A dilute three-dimensional Bose gas with a hard core and two repulsive steps

Spinless bosons fill space, with ħ = mass = 1 and a pair potential v(r) that is infinite for r < 0.4, 25 up to r = 0.5, 16 up to r = 1 and 0 beyond. We bound the ground-state energy per particle, e, in the thermodynamic limit, at the densities n = 0.00005, n = 2×10⁻⁸, n = 5×10⁻⁹ and n = 10⁻¹⁴.

Bounds on e are rounded outwards (lower ones down, upper ones up), and the gaps between them come from the printed numbers. Each k² is rounded down.

Solve ∇²f = vf outwards, with sinh(κr)/r and cosh(κr)/r, κ = √v: κ = 5 gives f′/f = 8.820 at r = 0.5 and κ = 4 gives f′/f = 3.068 at r = 1. Matching 1 − a/r gives the scattering length a = 3.068/4.068 = 0.7542. Energies marked * are in units of the dilute limit, 2πna.

Dyson's lemma. If −∇²f + vf = k²f has f > 0 and f′ ≥ 0 up to R, then integrating along rays in the other particles' Voronoi cells gives H ≥ k²X/2, where X counts the particles with a neighbour within R. The others form a packing, so their share is at most √2/(nR³) (Hales), and e ≥ k²(1 − share)/2.

From above, take such an f with f′(b) just above 0, scaled to 1 from b on. Its product over pairs has e = (n/2)∫g(v − ½∇²ln f) (Jackson–Feenberg). The bracket is nonnegative, and as f ≤ 1 the pair distribution obeys g ≤ f²/(1 − h)², with h = n∫(1 − f²). So e ≤ e₂/(1 − h)², where e₂ = (n/2)∫(f′² + vf²).

Quantity | n = 0.00005 | n = 2×10⁻⁸ | n = 5×10⁻⁹ | n = 10⁻¹⁴
na³ | 0.0000215 | 8.58×10⁻⁹ | 2.15×10⁻⁹ | 4.29×10⁻¹⁵
R | 38 | 530 | 860 | 70000
k² | 0.0000427 | 1.52×10⁻⁸ | 3.56×10⁻⁹ | 6.59×10⁻¹⁵
packed share | 0.5155 | 0.47496 | 0.4447 | 0.412
e* ≥ | 0.0436 | 0.0421 | 0.0417 | 0.0408
b | 15 | 200 | 300 | 20000
h | 0.0219 | 0.00152 | 0.000855 | 7.60×10⁻⁶
e₂* | 1.0636 | 1.00454 | 1.0030 | 1.0000
e* ≤ | 1.1118 | 1.0077 | 1.0048 | 1.0001

Cells (Lieb–Yngvason). In Neumann cells of side ℓ, keep a share η of the kinetic energy, with gap Δ = ηπ²/(2ℓ²), and turn the rest into UX, with U = (1 − η)k²/2. In the constant state |0⟩ of p particles, let q be the chance that a pair is within R, and q₀ ≤ 1 its value without walls. Then ⟨X⟩ ≥ x = p(q/q₀)(1 − (1 − q₀)^(p−1)), and counting pairs gives ⟨X²⟩/⟨X⟩ ≤ w = min(p, p(p − 1)q[2 + (p − 2)(4q₀ + (p − 3)q)]/x). Since X ≥ X|0⟩⟨0|X/⟨X⟩, the cell's energy Eₚ is at least the smaller root of E² − (Δ + Uw)E + ΔUx, and E₁ = 0. If Eₚ ≥ μp − c up to a p at which Eₚ ≥ μp, superadditivity extends that to all p, and e ≥ μ − c/(nℓ³). The tables show a few p, and their x, w and Eₚ* use unrounded inputs.

n = 0.00005: ℓ = 35, R = 15, k² = 0.000735 and η = 0.34 give Δ* = 5.78, U* = 1.02 and q = 0.1929. Take μ* = 0.2946.
p | 2 | 4 | 6
x | 0.3857 | 1.635 | 3.035
w | 2.000 | 4.000 | 6.000
Eₚ* | 0.3033 | 1.103 | 1.768
Eₚ* − μ*p | −0.2859 | −0.0754 | 0.0004
The worst of all p ≤ 6 is p = 1, so e* ≥ 0.2946 − 0.2946/2.14375, which certifies 0.157.

n = 2×10⁻⁸: ℓ = 630, R = 130, k² = 0.00000104 and η = 0.26 give Δ* = 34.1, U* = 4.06 and q = 0.02885. Take μ* = 0.6658.
p | 2 | 5 | 9 | 13
x | 0.05769 | 0.5458 | 1.828 | 3.692
w | 2.000 | 2.764 | 4.819 | 8.279
Eₚ* | 0.1901 | 1.734 | 5.226 | 8.657
Eₚ* − μ*p | −1.1415 | −1.595 | −0.7662 | 0.0016
The worst of all p ≤ 13 is p = 5, so e* ≥ 0.6658 − 1.595/5.00094, which certifies 0.346.

n = 5×10⁻⁹: ℓ = 1100, R = 200, k² = 2.84×10⁻⁷ and η = 0.23 give Δ* = 39.6, U* = 4.61 and q = 0.02034. Take μ* = 0.69640.
p | 2 | 3 | 6 | 12 | 17
x | 0.04068 | 0.1205 | 0.5802 | 2.371 | 4.601
w | 2.000 | 2.127 | 2.784 | 5.478 | 9.357
Eₚ* | 0.15271 | 0.44967 | 2.1062 | 7.5589 | 11.853
Eₚ* − μ*p | −1.24009 | −1.63953 | −2.0722 | −0.7979 | 0.0142
The worst of all p ≤ 17 is p = 6, so e* ≥ 0.69640 − 2.0722/6.655, which certifies 0.385.

n = 10⁻¹⁴: ℓ = 150000, R = 12000, k² = 1.3×10⁻¹² and η = 0.078 give Δ* = 361, U* = 12.6 and q = 0.001957. Take μ* = 1.416.
p | 2 | 17 | 34 | 70 | 105
x | 0.003914 | 0.5238 | 2.122 | 8.794 | 19.17
w | 2.000 | 2.581 | 4.362 | 12.36 | 26.13
Eₚ* | 0.04626 | 6.172 | 24.75 | 95.10 | 166.9
Eₚ* − μ*p | −2.78574 | −17.9 | −23.394 | −4.02 | 18.22
The worst of all p ≤ 105 is p = 34, so e* ≥ 1.416 − 23.394/33.75, which certifies 0.722.

Result | n = 0.00005 | n = 2×10⁻⁸ | n = 5×10⁻⁹ | n = 10⁻¹⁴
e* ≥, cells reoptimized for Temple's Ux(Δ − Uw)/(Δ − Ux) | 0.133 | 0.307 | 0.345 | 0.718
best gap/upper bound | 86% | 66% | 62% | 28%